Temple's bound for an excited level of H₅⁴⁺ as a piece of the body-centred cubic lattice

Nuclei 1–5, each of charge 1, are fixed at (0,0,0), (0,0,2), (1,1,1), (2,2,0) and (2,2,2), in units of 2/√3. An electron in ℝ³, at distances r₁, …, r₅ from them, has H = −½Δ − 1/r₁ − … − 1/r₅ in atomic units. We enclose the lowest level E that transforms like x+y under D₂h, about the centroid, from a trial function's mean ⟨H⟩ and variance σ².

Bounds are rounded outwards (lower ones down, upper ones up), and gaps come from the printed numbers. Each basis's ⟨H⟩ and Eckart's numerator are rounded up, and ρ and Eckart's denominator down.

The point group D₂h makes the sites within {1,2,4,5} equivalent. The distances, which the sums use unrounded, are
site | to 1 | to 2 | to 3 | to 4 | to 5 | others' charge/distance, summed
1 | 0 | 2.31 | 2 | 3.27 | 4 | 1.49
3 | 2 | 2 | 0 | 2 | 2 | 2.00

All trial functions below have E's symmetry. If ρ is at most the next level of that symmetry, then ⟨(H−E)(H−ρ)⟩ ≥ 0, so E ≥ ⟨H⟩ − σ²/(ρ − ⟨H⟩) once ⟨H⟩ < ρ. Birman–Schwinger with N Sturmian shells on each of the 5 sites and a bounded tail certifies these floors under the first three such levels:
N | lowest | second | third | time
2 | −2.81 | −1.88 | −1.73 | 30 ms
4 | −2.12 | −1.09 | −1.04 | 30 ms
6 | −2.05 | −1.03 | −0.873 | 50 ms
8 | −2.04 | −1.02 | −0.856 | 80 ms
12 | −2.04 | −1.02 | −0.851 | 0.4 s
18 | −2.030 | −1.013 | −0.8494 | 6.2 s
So take ρ = −1.02.

As a first trial function u, add up
2e^(−0.15rᵢ²) + 10e^(−0.8rᵢ²) + 4e^(−5rᵢ²) for i = 1,2, and its negative for i = 4,5.
With T = −½Δ and V = T − H, normalized u has ⟨T⟩ = 0.768, ⟨V⟩ = 2.698, ‖Tu‖² = 1.601, 2⟨Tu,Vu⟩ = 6.145 and ⟨V²⟩ = 8.704. So ⟨H⟩ is in [−1.931, −1.930] and σ² = ‖Hu‖² − ⟨H⟩² ≈ 1.601 − 6.145 + 8.704 − 3.726, from unrounded integrals, is at most 0.434, which gives E ≥ −1.931 − 0.434/0.91 ≥ −2.41.

Now give each site Gaussians with exponents 0.015×2.5ʲ, j = 0–32 for s, 0–16 for p, 0–7 for d and 2–5 for f, and keep their combinations of that symmetry; the interval integrals take 6.2 s. Temple uses the Ritz vector, and Lehmann's bound is Temple's maximized over the basis, which grows in j or in angular momentum, whichever gives the smaller σ². The split is the percentage of σ² within 0.1 of a site, from 0.1 to 1, and beyond 1 (uncertified).
basis | size | ⟨H⟩ | σ² ≤ | split | Temple | Lehmann | its gap/(−E)
s, j≤4 | 5 | −1.926 | 0.543 | 35/51/14 | −2.53 | −2.27 | 17%
s, j≤7 | 8 | −1.962 | 0.338 | 64/22/14 | −2.33 | −2.18 | 11%
s, j≤11 | 12 | −1.963 | 0.149 | 33/34/33 | −2.13 | −2.07 | 5.3%
sp, j≤11 | 48 | −2.0273 | 0.0444 | 93/3/4 | −2.072 | −2.061 | 1.7%
sp, j≤16 | 68 | −2.02737 | 0.00713 | 60/17/23 | −2.0345 | −2.0335 | 0.30%
sp, j≤21 | 73 | −2.02737 | 0.00330 | 14/36/50 | −2.0307 | −2.0301 | 0.13%
spd, j≤21 | 97 | −2.027979 | 0.000832 | 54/24/22 | −2.02881 | −2.02870 | 0.036%
spd, j≤26 | 102 | −2.027979 | 0.000445 | 13/45/42 | −2.02843 | −2.02832 | 0.017%
spdf, j≤26 | 126 | −2.0280214 | 7.10×10⁻⁵ | 67/18/15 | −2.028092 | −2.028081 | 0.0029%
spdf, j≤32 | 132 | −2.0280214 | 2.95×10⁻⁵ | 21/43/36 | −2.028051 | −2.028041 | 0.00097%
In the last row Temple's bound is 2.95×10⁻⁵/1.01 ≈ 2.9×10⁻⁵ under ⟨H⟩, and beats the Sturmian floor −2.030.

Raising the top exponent from 358 to 34925 divides σ² by 6.2 and lifts Temple's bound by 0.038, while the unrounded ⟨H⟩ moves by 4×10⁻⁶. In the row s, j≤11, Lehmann's vector cuts Temple's error, measured from −2.0280214, 2.4-fold although only 79% of it is the wanted state; 20% is the last row's second Ritz state, at −1.01.

Leaving out some of the 132 functions moves the two unrounded bounds as follows:
left out | ⟨H⟩ rises by | Lehmann falls by
j>11 | 4.3×10⁻⁶ | 0.032
exponents up to 0.0375 | 1.4×10⁻⁸ | 6.3×10⁻⁸
p | 0.0023 | 0.0037
d | 7.8×10⁻⁵ | 0.00037
f | 4.2×10⁻⁵ | 0.00024
those on {1,2,4,5} | 0.066 | 0.18
those on {3} | 0.00068 | 0.0025

With ρ = −1.88 from N = 2, Temple's last gap would be 0.00020 in place of 2.9×10⁻⁵. Lehmann's method with two levels under ρ = −0.85 gives E ≥ −2.028038. Its floor for the second level of this symmetry, with the second Ritz value, puts that level in [−1.012567, −1.012480], which is [1.01545, 1.01556] above E. By Eckart's inequality, at most (⟨H⟩ − E)/(ρ − E) ≤ 1.7×10⁻⁵/1.00 ≤ 1.7×10⁻⁵ of the last Ritz vector's squared norm lies outside the true state. Altogether −2.028038 ≤ E ≤ −2.0280214.